Building a superpotential for the arctan-regularized Coulomb potential, one function at a time

In the continuum in three dimensions, H = −½∇² + V(r) in atomic units, with V(r) = −arctan(0.05r)/r. Bound the lowest level E with ℓ = 3 and with ℓ = 6 by factorizing H. Errors are relative to the binding energy.

Bounds are rounded outwards (lower ones down, upper ones up). Errors come from the printed numbers, unless stated otherwise.

For ℓ = 3 and any φ(r), let A = d/dr − 4/r + φ. On reduced radial functions H = ½A†A + L, where L = V + ½(φ′ + 8φ/r − φ²), so E ≥ inf L (Barta), as A†A ≥ 0. If the solution of Au = 0 has a finite norm and energy, it gives the upper bound ⟨L⟩. Maximizing inf L is a convex problem. Of 27 candidate terms, each step adds the one that does best and can be rounded and proved in interval arithmetic, with near ties going to the shorter formula. A few of the others, picked by rank, are compared with it, using unrounded and uncertified optima. The tables give each step's bounds, L at a few radii, and the time to round and prove the lower bound. Errors are measured from the middle of the node count's interval.

1. Alone, r e^(−0.02r) leaves an error of 1.2%. Using r/√(400 + r²) instead would make it 1.6 times as large, and using r/(2500 + r²) instead would make it 1.7 times as large. With φ = 0.0075r e^(−0.02r), L = 0.03375e^(−0.02r) − 0.000075r e^(−0.02r) − 0.000028125r²e^(−0.04r) − arctan(0.05r)/r ≥ −0.02311, tightest at r ≈ 32.
2. Adding r/√(10000 + r²) removes 85% of the error. That gain would be 98% as large with r e^(−0.01r), under 1% with 1/√r and under 1% with a constant. With φ = 0.0059r e^(−0.02r) + 0.0946r/√(10000 + r²), L = 0.02655e^(−0.02r) − 0.000059r e^(−0.02r) − 0.000017405r²e^(−0.04r) − arctan(0.05r)/r + 0.4257/√(10000 + r²) − 0.00055814r²e^(−0.02r)/√(10000 + r²) − 0.00447458r²/(10000 + r²) − 0.0473r²/(10000 + r²)^(3/2) ≥ −0.022883, tightest at r ≈ 18 and 40. Here u = r⁴ exp(−0.0946√(10000 + r²) + 14.75e^(−0.02r) + 0.295r e^(−0.02r)).
3. Adding r/√(400 + r²) removes 66% of the error. That gain would be 89% as large with r e^(−0.0001r²), 51% with e^(−0.02r) and 35% with 1/r. With φ = 0.0034r e^(−0.02r) + 0.114r/√(10000 + r²) + 0.04306r/√(400 + r²), φ′ = 0.000068(50 − r)e^(−0.02r) + 1140/(10000 + r²)^(3/2) + 17.224/(400 + r²)^(3/2) and L ≥ −0.022857, tightest at r ≈ 25 and 44.
4. Adding r/(400 + r²) removes 96% of the error. That gain would be 65% as large with r/√(100 + r²). With φ = 0.0009r e^(−0.02r) + 0.0655r/√(10000 + r²) + 0.131434r/√(400 + r²) − 0.803r/(400 + r²), φ′ = 0.000018(50 − r)e^(−0.02r) + 655/(10000 + r²)^(3/2) + 52.5736/(400 + r²)^(3/2) + 0.803(20 + r)(r − 20)/(400 + r²)² and L ≥ −0.02284411, tightest at r ≈ 14, 27 and 45.

A validated node count gives −0.0228435626 < E < −0.0228435625.
step | lower | error | upper | error | L(10) | L(24) | L(33) | L(43) | L(60) | time
1 | −0.02311 | 1.2% | u ∉ L² | – | −0.02123 | −0.02294 | −0.02311 | −0.02280 | −0.02119 | 20 ms
2 | −0.022883 | 0.17% | −0.0228420 | 0.0068% | −0.022545 | −0.022852 | −0.022860 | −0.022874 | −0.022402 | 50 ms
3 | −0.022857 | 0.059% | −0.02284345 | 0.00049% | −0.022252 | −0.022856 | −0.022849 | −0.022856 | −0.022749 | 70 ms
4 | −0.02284411 | 0.0024% | −0.02284356159 | 4.2×10⁻⁶% | −0.02283802 | −0.02284391 | −0.02284382 | −0.02284400 | −0.02283400 | 0.2 s

Refitting without one term multiplies the final unrounded error by 46 (r e^(−0.02r)), 150 (r/√(10000 + r²)), 35 (r/√(400 + r²)) and 24 (r/(400 + r²)). At step 4 the dual optimum (uncertified), the lowest-energy distribution that these terms can't rule out, puts probabilities 0.04, 0.61 and 0.35 at r ≈ 14, 28 and 46. Its ⟨r⟩ ≈ 33.7 and ⟨V⟩ ≈ −0.0313 compare with the true 33.7 and −0.0313.

For ℓ = 6, L = V + ½(φ′ + 14φ/r − φ²).

1. Alone, r/√(400 + r²) leaves an error of 1.4%. Using a constant instead would make it 1.7 times as large, and using r/(2500 + r²) instead would make it 2.3 times as large. With φ = 0.135r/√(400 + r²), L = −arctan(0.05r)/r + 1.0125/√(400 + r²) − 0.0091125r²/(400 + r²) − 0.0675r²/(400 + r²)^(3/2) ≥ −0.01399, tightest at r ≈ 56. Here u = r⁷ exp(−0.135√(400 + r²)).
2. Adding r/√(2500 + r²) removes 96% of the error. That gain would be 97% as large with r e^(−0.01r). With φ = 0.066r/√(400 + r²) + 0.0849r/√(2500 + r²), L = −arctan(0.05r)/r + 0.495/√(400 + r²) + 0.63675/√(2500 + r²) − 0.002178r²/(400 + r²) − 0.0056034r²/√(1000000 + 2900r² + r⁴) − 0.003604005r²/(2500 + r²) − 0.033r²/(400 + r²)^(3/2) − 0.04245r²/(2500 + r²)^(3/2) ≥ −0.0137994, tightest at r ≈ 32 and 60. Here u = r⁷ exp(−0.0849√(2500 + r²) − 0.066√(400 + r²)).
3. Adding r e^(−0.02r) removes 79% of the error. That gain would be 99.5% as large with r/√(40000 + r²). With φ = 0.074r/√(400 + r²) + 0.0825r/√(2500 + r²) − 0.0003065r e^(−0.02r), φ′ = 29.6/(400 + r²)^(3/2) + 206.25/(2500 + r²)^(3/2) + 0.00000613(r − 50)e^(−0.02r) and L ≥ −0.0137932, tightest at r ≈ 43 and 71.

A validated node count gives −0.0137916012 < E < −0.0137916010.
step | lower | error | upper | error | L(30) | L(45) | L(58) | L(73) | L(100) | time
1 | −0.01399 | 1.4% | −0.013777 | 0.11% | −0.01228 | −0.01381 | −0.01398 | −0.01378 | −0.01320 | 30 ms
2 | −0.0137994 | 0.057% | −0.013791511 | 0.00065% | −0.0137977 | −0.0137939 | −0.0137991 | −0.0137882 | −0.0136917 | 60 ms
3 | −0.0137932 | 0.012% | −0.0137915980 | 0.000022% | −0.0137619 | −0.0137929 | −0.0137922 | −0.0137930 | −0.0137823 | 90 ms

At step 3 the dual optimum (uncertified), the lowest-energy distribution that these terms can't rule out, puts probabilities 0.44 and 0.56 at r ≈ 44.1 and 70.3. Its ⟨r⟩ ≈ 58.8 and ⟨V⟩ ≈ −0.0217 compare with the true 58.8 and −0.0217.

These factorizations alone put the excitation energy between 0.0090503 and 0.0090526.